Critical couplings of the finite-range well r⁶(1 − r⁴), from Birman–Schwinger traces

In the continuum in three dimensions, H = −∇² − g v(r) (ħ = 1, mass ½), with v(r) = r⁶(1 − r⁴) for r < 1 and v = 0 beyond. Bound states with ℓ = 0 appear at couplings g₁ < g₂ < …. Bound the first two from the sums Tₙ = Σⱼ gⱼ⁻ⁿ, then repeat for ℓ = 1 and for ℓ = 2.

Bounds are rounded outwards (lower ones down, upper ones up). Percentages come from the printed numbers.

At zero energy the radial function is f, with f″ + 2f′/r = −g v f and f(0) = 1. It joins 1/r at r = 1 when the Jost function D(g) = f(1) + f′(1) vanishes. In f = Σ(−g)ⁿfₙ, with f₀ = 1, the step from v fₙ to fₙ₊₁ turns r^p into r^(p+2)/((p + 2)(p + 3)). With D = Σ(−g)ⁿdₙ, so that dₙ₊₁ = ∫₀¹ r v fₙ dr:

v f₀ = r⁶ − r¹⁰
f₁ = r⁸/72 − r¹²/156
d₁ = 1/8 − 1/12 = 1/24 ≈ 0.04166667
v f₁ = r¹⁴/72 − 19r¹⁸/936 + r²²/156
f₂ = r¹⁶/19584 − 19r²⁰/393120 + r²⁴/93600
d₂ = 1/1152 − 19/18720 + 1/3744 = 1/8320 ≈ 0.0001201923
d₃ = 2813/22455014400, d₄ ≈ 6.730396×10⁻¹¹

Decimals are shown rounded, and later steps use unrounded values. D is the determinant Π(1 − g/gⱼ) of a positive kernel, so T₁ = d₁, T₂ = d₁T₁ − 2d₂, and so on by Newton's identities:

T₂ = 1/576 − 1/4160 = 7/4680 ≈ 0.0014957265
T₃ = 7/112320 − 1/199680 + 2813/7485004800 = 173/2998800 ≈ 0.000057689743
T₄ ≈ 2.40373927×10⁻⁶ − 1.7977482×10⁻⁷ + 5.21970×10⁻⁹ − 2.6922×10⁻¹⁰ ≈ 2.2289149×10⁻⁶

Positivity means Tₙ^(−1/n) < g₁ < Tₙ₋₁/Tₙ. By Bonferroni's inequalities, the first zero of D cut off at order n is a lower bound for odd n and an upper one for even n. A validated node count gives 25.88075333 < g₁ < 25.88075334, and brackets give each printed bound's relative error, from the middle of that interval.

n | Tₙ^(−1/n) | Tₙ₋₁/Tₙ | zero at order n
1 | 24.0 (7.3%) | none | 24.0 (7.3%)
2 | 25.856 (0.096%) | 27.9 (7.8%) | 25.942 (0.24%)
3 | 25.88017 (0.0023%) | 25.928 (0.18%) | 25.87991 (0.0033%)
4 | 25.880736 (0.000067%) | 25.8825 (0.0067%) | 25.8807605 (0.000028%)

Four traces also define a 2×2 Ritz problem, (T₁ − gT₂)(T₃ − gT₄) = (T₂ − gT₃)², or g² − 1146.785g + 29010.53 = 0. Its roots G₁ ≈ 25.88138 and G₂ ≈ 1120.9 give g₁ ≤ 25.88138, 2.8 times closer than T₃/T₄, and g₂ ≤ 1121. Taking G₂⁻⁴ ≈ 6.33×10⁻¹³ out of T₄ gives g₁ ≥ 25.880738, barely above 25.880736. Taking G₁⁻² ≈ 0.00149288 out of T₂ gives g₂ ≥ 592, which is 8.0% below the node count's g₂ ≈ 643.72.

For ℓ = 1, the divisor is (p + 2)(p + 5) and D = f(1) + f′(1)/3:
v f₀ = r⁶ − r¹⁰
f₁ = r⁸/88 − r¹²/180
d₁ = 1/24 − 1/36 = 1/72 ≈ 0.01388889
v f₁ = r¹⁴/88 − 67r¹⁸/3960 + r²²/180
f₂ = r¹⁶/26752 − 67r²⁰/1821600 + r²⁴/116640
d₂ = 1/4224 − 67/237600 + 1/12960 = 91/2851200 ≈ 0.00003191639
d₃ ≈ 2.935692×10⁻⁸, d₄ ≈ 1.447843×10⁻¹¹
T₂ = 1/5184 − 91/1425600 = 23/178200 ≈ 0.0001290685
T₃ = 23/12830400 − 91/205286400 + 497753/5651739878400 = 25387/17661687120 ≈ 1.437405×10⁻⁶
T₄ ≈ 1.996396×10⁻⁸ − 4.119399×10⁻⁹ + 4.077350×10⁻¹⁰ − 5.791374×10⁻¹¹ ≈ 1.619438×10⁻⁸
Then g² − 1638.148g + 137431.2 = 0, so 88.6461 ≤ g₁ ≤ 88.697 and, from T₂, 714 ≤ g₂ ≤ 1550.

For ℓ = 2, the divisor is (p + 2)(p + 7) and D = f(1) + f′(1)/5:
v f₀ = r⁶ − r¹⁰
f₁ = r⁸/104 − r¹²/204
d₁ = 1/40 − 1/60 = 1/120 ≈ 0.008333333
v f₁ = r¹⁴/104 − 77r¹⁸/5304 + r²²/204
f₂ = r¹⁶/34944 − 77r²⁰/2652000 + r²⁴/141984
d₂ = 1/8320 − 77/530400 + 1/24480 = 101/6364800 ≈ 0.00001586853
d₃ ≈ 1.303529×10⁻⁸, d₄ ≈ 5.933029×10⁻¹²
T₂ = 1/14400 − 101/3182400 = 1/26520 ≈ 0.00003770739
T₃ = 1/3182400 − 101/763776000 + 212213/5426628480000 = 2083/9421230000 ≈ 2.210964×10⁻⁷
T₄ ≈ 1.842470×10⁻⁹ − 5.983607×10⁻¹⁰ + 1.086274×10⁻¹⁰ − 2.373212×10⁻¹¹ ≈ 1.329005×10⁻⁹
Then g² − 2226.659g + 342059.8 = 0, so 165.623 ≤ g₁ ≤ 166.00 and, from T₂, 840 ≤ g₂ ≤ 2061.

In these two cases node counts give g₁ ≈ 88.6492 and 165.656, and g₂ ≈ 808.45 and 986.05, so g₂/g₁ goes from 24.9 to 9.12 and 5.95. Bargmann's 1/T₁ now falls short of g₁ by 19% and 28%, and T₂^(−1/2) by 0.71% and 1.7%. Since 166.00 < 592, the first ℓ = 2 level binds before the second ℓ = 0 level.